Two-sided Dirac bounds for a muon bound to an exponential Kr nucleus

In the continuum in three dimensions (ħ = c = 1, unit mass), the radial Dirac equations are G′ + κG/r = (1 + E − V)F and F′ − κF/r = (1 − E + V)G, with V = −0.263[1/r − (1/r + 0.8)e^(−1.6r)]. This models a fixed nucleus with Z = 36, with rounded parameters and no other forces, and mc² is taken as 105.7 MeV. Bound the lowest level above −1 for κ = −1 (1s1/2), κ = −2 (2p3/2) and κ = 1 (2p1/2). Errors are relative to the binding energy 1 − E.

Bounds are rounded outwards (lower ones down, upper ones up). Errors come from the printed numbers.

Eliminating F shows that Q = ∫[(G′ + κG/r)²/(1 + E − V) + (1 − E + V)G²] dr vanishes on an eigenfunction. Its denominator is positive for E > −1, as V ≤ 0. Completing the square with any guess y(r) for −F/G gives Q ≥ ∫(1 + y²)(L − E)G² dr, where L = V + (1 − y² + y′ − 2κy/r)/(1 + y²). So E ≥ inf L. Since Q falls as E rises, any G with Q < 0 at a trial energy under 1 puts a level below it (Talman's minimax). Averages are taken in G². From a simple start, and with coefficients from convex optimization, each step adds the term that does best and can be rounded and proved in interval arithmetic, with near ties going to the shorter formula. A few of the others, picked by rank, are compared with it, using unrounded and uncertified optima. The tables give L at a few radii, the lower bound's error, and the time to round and prove it. Errors are measured from the middle of a validated node count's interval.

Take κ = −1 (1s1/2). As V ≥ −0.263/r, E ≥ √(1 − 0.263²) ≥ 0.9647 (20%).
1. With y = 0.13, L = V + (0.9831 + 0.26/r)/1.0169 ≥ 0.9653, tightest at r ≈ 4.4.
2. Adding r/√(4 + r²) removes 90% of the error. That gain would be 91% as large with e^(−0.5r) and 32% with r/(0.2 + r). With y = 0.0002 + 0.1182r/√(4 + r²), y′ + 2y/r = 0.0004/r + 0.2364(6 + r²)/(4 + r²)^(3/2) and L ≥ 0.97004, tightest at r ≈ 5.0.
3. Adding r/(4 + r²) removes 90% of the error. That gain would be 93% as large with r/√(25 + r²) and 54% with 1/(10 + r). With y = 0.0044 + 0.11634r/√(4 + r²) − 0.0204r/(4 + r²), y′ + 2y/r = 0.0088/r + 0.23268(6 + r²)/(4 + r²)^(3/2) − 0.0204(12 + r²)/(4 + r²)² and L ≥ 0.970502, tightest at r ≈ 3.1 and 8.4.
4. Adding e^(−r) removes 35% of the error. That gain would be 78% as large with r e^(−0.5r) and 6.5% with 1/(20 + r). With y = 0.02 + 0.10155r/√(4 + r²) − 0.0307r/(4 + r²) − 0.01996e^(−r), y′ + 2y/r = 0.04/r + 0.2031(6 + r²)/(4 + r²)^(3/2) − 0.0307(12 + r²)/(4 + r²)² + 0.01996(r − 2)e^(−r)/r and L ≥ 0.97052, tightest at r ≈ 3.1 and 10.
A node count gives 0.9705538 < E < 0.9705539.
step | L(1) | L(3.1) | L(6) | L(10) | L(20) | error | time
1 | 1.0550 | 0.9665 | 0.9656 | 0.9660 | 0.9664 | 18% | 20 ms
2 | 0.97496 | 0.97052 | 0.97008 | 0.97045 | 0.97115 | 1.7% | 90 ms
3 | 0.970592 | 0.970506 | 0.970531 | 0.970514 | 0.970707 | 0.18% | 0.2 s
4 | 0.970665 | 0.970520 | 0.970555 | 0.970522 | 0.970586 | 0.11% | 0.4 s
G = r e^(−0.22r) has ⟨V⟩ ≈ −0.0530572 and ⟨0.22²/(1.97087 − V)⟩ ≈ 0.0239202, whose sum is below −0.02913, so E ≤ 0.97087 (1.1%). G = r e^(−0.245√(r² + 6.25)) has ⟨V⟩ ≈ −0.05290247 and ⟨(0.245r/√(6.25 + r²))²/(1.970577 − V)⟩ ≈ 0.02347925, whose sum is below −0.029423, so E ≤ 0.970577 (0.079%). The Schrödinger equation gives about 0.970749, rest mass included, which these bounds exclude even without the node count.

Take κ = −2 (2p3/2). As V ≥ −0.263/r, E ≥ √(1 − (0.263/2)²) ≥ 0.991316 (0.22%).
1. With y = 0.06604, y′ + 4y/r = 0.26416/r and L ≥ 0.991315, tightest at r = ∞.
2. Adding e^(−0.5r) removes 15% of the error. That gain would be 39% as large with r e^(−0.5r). With y = 0.06596 − 0.01e^(−0.5r), y′ + 4y/r = 0.26384/r + 0.005(r − 8)e^(−0.5r)/r and L ≥ 0.991318, tightest at r ≈ 15.
A node count gives 0.991335235 < E < 0.991335236.
step | L(5) | L(11) | L(18) | L(28) | L(40) | error | time
1 | 0.991406 | 0.991316 | 0.991316 | 0.991316 | 0.991316 | 0.23% | 20 ms
2 | 0.991338 | 0.991325 | 0.991320 | 0.991325 | 0.991329 | 0.20% | 0.1 s
G = r² e^(−0.13r) has ⟨V⟩ ≈ −0.017077244 and ⟨0.13²/(1.9913376 − V)⟩ ≈ 0.008414789, whose sum is below −0.0086624, so E ≤ 0.9913376 (0.027%). G = r^2.01 e^(−0.133r) has ⟨V⟩ ≈ −0.0173836643 and ⟨(0.01/r − 0.133)²/(1.99133556 − V)⟩ ≈ 0.0087192215, whose sum is below −0.00866444, so E ≤ 0.99133556 (0.0037%).

Take κ = 1 (2p1/2).
1. With y = −1.362/r + 0.06, y′ − 2y/r = 4.086/r² − 0.12/r and L ≥ 0.99068, tightest at r ≈ 13.
2. Adding r/(2 + r) removes 98% of the error. That gain would be 98% as large with 1/(1 + r). With y = −1.34/r − 0.0139 + 0.08042r/(2 + r), y′ − 2y/r = 4.02/r² + 0.0278/r − 0.16084(1 + r)/(2 + r)² and L ≥ 0.991189, tightest at r ≈ 5.1, 17 and ∞.
3. Adding e^(−r) removes 89% of the error. That gain would be 61% as large with r e^(−0.5r). With y = −1.3483/r − 0.00985 + 0.076334r/(2 + r) − 0.0368e^(−r), y′ − 2y/r = 4.0449/r² + 0.0197/r − 0.152668(1 + r)/(2 + r)² + 0.0368(2 + r)e^(−r)/r and L ≥ 0.9911986, tightest at r ≈ 15 and ∞.
A node count gives 0.991199741 < E < 0.991199742.
step | L(5) | L(10) | L(17) | L(27) | L(40) | error | time
1 | 0.99458 | 0.99085 | 0.99080 | 0.99124 | 0.99163 | 5.9% | 0.1 s
2 | 0.991190 | 0.991195 | 0.991189 | 0.991191 | 0.991192 | 0.12% | 0.2 s
3 | 0.9911994 | 0.9911992 | 0.9911987 | 0.9911999 | 0.9912006 | 0.013% | 0.4 s
G = r² e^(−0.13r) has ⟨V⟩ ≈ −0.01707724 and ⟨(3/r − 0.13)²/(1.991213 − V)⟩ ≈ 0.00828944, whose sum is below −0.008787, so E ≤ 0.991213 (0.15%). G = r^1.98 e^(−0.134r) has ⟨V⟩ ≈ −0.0177770181 and ⟨(2.98/r − 0.134)²/(1.99120024 − V)⟩ ≈ 0.0089772537, whose sum is below −0.00879976, so E ≤ 0.99120024 (0.0057%).

Without the node counts, the best bounds above put E(−2) − E(−1) between 2.1923 and 2.2003 MeV, and E(1) − E(−2) between −0.0145 and −0.0124 MeV, which fixes the sign of this spin–orbit splitting.